The scattering parameter of the finite-range potential √r (1 − r²)² in the d wave, bounded by its Born series

In the continuum in three dimensions, H = −∇² + g v(r) (ħ = 1, mass ½), with v(r) = √r (1 − r²)² for r < 1 and v = 0 beyond. At zero energy and ℓ = 2 the radial function R approaches r² − a/r³. How tightly do N Born terms confine a at g = 300 and g = −60, and what changes with ℓ = 3?

Bounds are rounded outwards (lower ones down, upper ones up), as is the limit on the eigenvalues x, but coefficients in formulas go to the nearest. Percentages, except shares of μ, come from the printed numbers.

Expand R/r² = Σ(−g)ⁿfₙ from the free solution f₀ = 1. Later orders are bounded and solve −fₙ₊₁″ − 6fₙ₊₁′/r = v fₙ with fₙ₊₁′(1) = −5fₙ₊₁(1). Then a = m₀g − m₁g² + m₂g³ − …, with mₙ = fₙ₊₁(1).

v f₀ = √r − 2r^(5/2) + r^(9/2)
f₁ = 64/2925 − 4r^(5/2)/75 + 8r^(9/2)/171 − 4r^(13/2)/299
m₀ = 64/32775 ≈ 0.001952708
m₁ = 83/5735625, m₂ ≈ 1.313883×10⁻⁷, m₃ ≈ 1.262462×10⁻⁹, m₄ ≈ 1.236083×10⁻¹¹, m₅ ≈ 1.218436×10⁻¹³, m₆ ≈ 1.204055×10⁻¹⁵

These are moments of a positive measure μ on the eigenvalues x of the Birman–Schwinger kernel K = √v (−∇²)⁻¹ √v, and a = ∫ g dμ/(1 + gx). Here Tr K = 64/2925 ≈ 0.021880 and Tr K² = 883712/7381749375 ≈ 0.00011972, which exceeds each x², so 0 < x < 1/91. For g > −91, Jensen's inequality for dμ shows that (64g/32775)/(1 + 83g/11200) is below a for repulsion and above it for attraction. For x dμ it gives a ≤ 64g/32775 − (83g²/5735625)/(1 + 0.00907945g). For (1 − 91x)dμ, whose mean is (m₁ − 91m₂)/(m₀ − 91m₁) ≈ 0.00395474, it gives a ≥ 0.000993332g/(1 + 0.00395474g) + 0.000959376g/(1 + g/91). With m₀m₂ − m₁² ≈ 4.7154×10⁻¹¹, m₀m₃ − m₁m₂ ≈ 5.6390×10⁻¹³ and m₁m₃ − m₂² ≈ 1.0061×10⁻¹⁵, the two-point Gauss rule sharpens the first formula to (64g/32775 + 8.88088×10⁻⁶ g²)/(1 + 0.0119587g + 0.0000213373g²). Decimals are shown rounded, while these formulas, the Born sums and the bounds use unrounded ones. The tables use such rules for N moments, fixing nodes at the ends of the range as needed (Radau, Lobatto), and gaps are relative to a as found by direct integration.

At g = 300 the series diverges, its radius being below m₀/m₁ ≈ 134.9:
N | Born sum | lower | upper | gap
1 | 0.5858 | 0.136 | 0.586 | 209%
2 | −0.7166 | 0.181 | 0.283 | 47%
3 | 2.831 | 0.203 | 0.237 | 16%
4 | −7.395 | 0.2128 | 0.2243 | 5.3%
5 | 22.64 | 0.2138 | 0.21613 | 1.1%
6 | −66.18 | 0.215226 | 0.21583 | 0.28%
7 | 197.1 | 0.215255 | 0.215333 | 0.036%
Direct integration (uncertified) gives 0.215314, so the upper bound has 78% of the slack at N = 4.

At g = −60 the sector has no bound state, since 60 < 91:
N | Born sum | lower | upper | gap
1 | −0.1172 | −0.344 | −0.117 | 96%
2 | −0.1693 | −0.271 | −0.210 | 26%
3 | −0.1976 | −0.2472 | −0.2315 | 6.6%
4 | −0.2140 | −0.2412 | −0.23710 | 1.7%
5 | −0.2236 | −0.23817 | −0.237543 | 0.26%
6 | −0.2293 | −0.237660 | −0.2375885 | 0.030%
7 | −0.2327 | −0.2375939 | −0.23759042 | 0.0015%
Direct integration (uncertified) gives −0.23759054, so the four-term sum misses by 9.9% and the Gauss rule by 0.21%.

With ℓ = 3, R approaches r³ − a/r⁴, R/r³ = Σ(−g)ⁿfₙ, f₀ = 1 and −fₙ₊₁″ − 8fₙ₊₁′/r = v fₙ with fₙ₊₁′(1) = −7fₙ₊₁(1):
v f₀ = √r − 2r^(5/2) + r^(9/2)
f₁ = 64/4095 − 4r^(5/2)/95 + 8r^(9/2)/207 − 4r^(13/2)/351
m₀ = 64/82593 ≈ 0.0007748841
m₁ = 151/52033590, m₂ ≈ 1.446351×10⁻⁸, m₃ ≈ 7.907828×10⁻¹¹
Now Tr K = 64/4095 ≈ 0.015629 and Tr K² = 171008/3720401685 ≈ 0.000045965, so 0 < x < 1/147. For g > −147, 0.000517869g/(1 + 0.00222753g) + 0.000257015g/(1 + g/147) ≤ a ≤ 64g/82593 − (151g²/52033590)/(1 + 0.00498403g). At g = 300 that is 0.1184 ≤ a ≤ 0.1278, around the integrated 0.12238, a gap of 7.7% instead of 16%. The Gauss rule (64g/82593 + 2.46689×10⁻⁶ g²)/(1 + 0.00692860g + 7.28251×10⁻⁶ g²) gives a ≥ 0.12171. Numerically, the largest x is 1/171.7 instead of 1/101.0, and its share of μ 49% instead of 66%.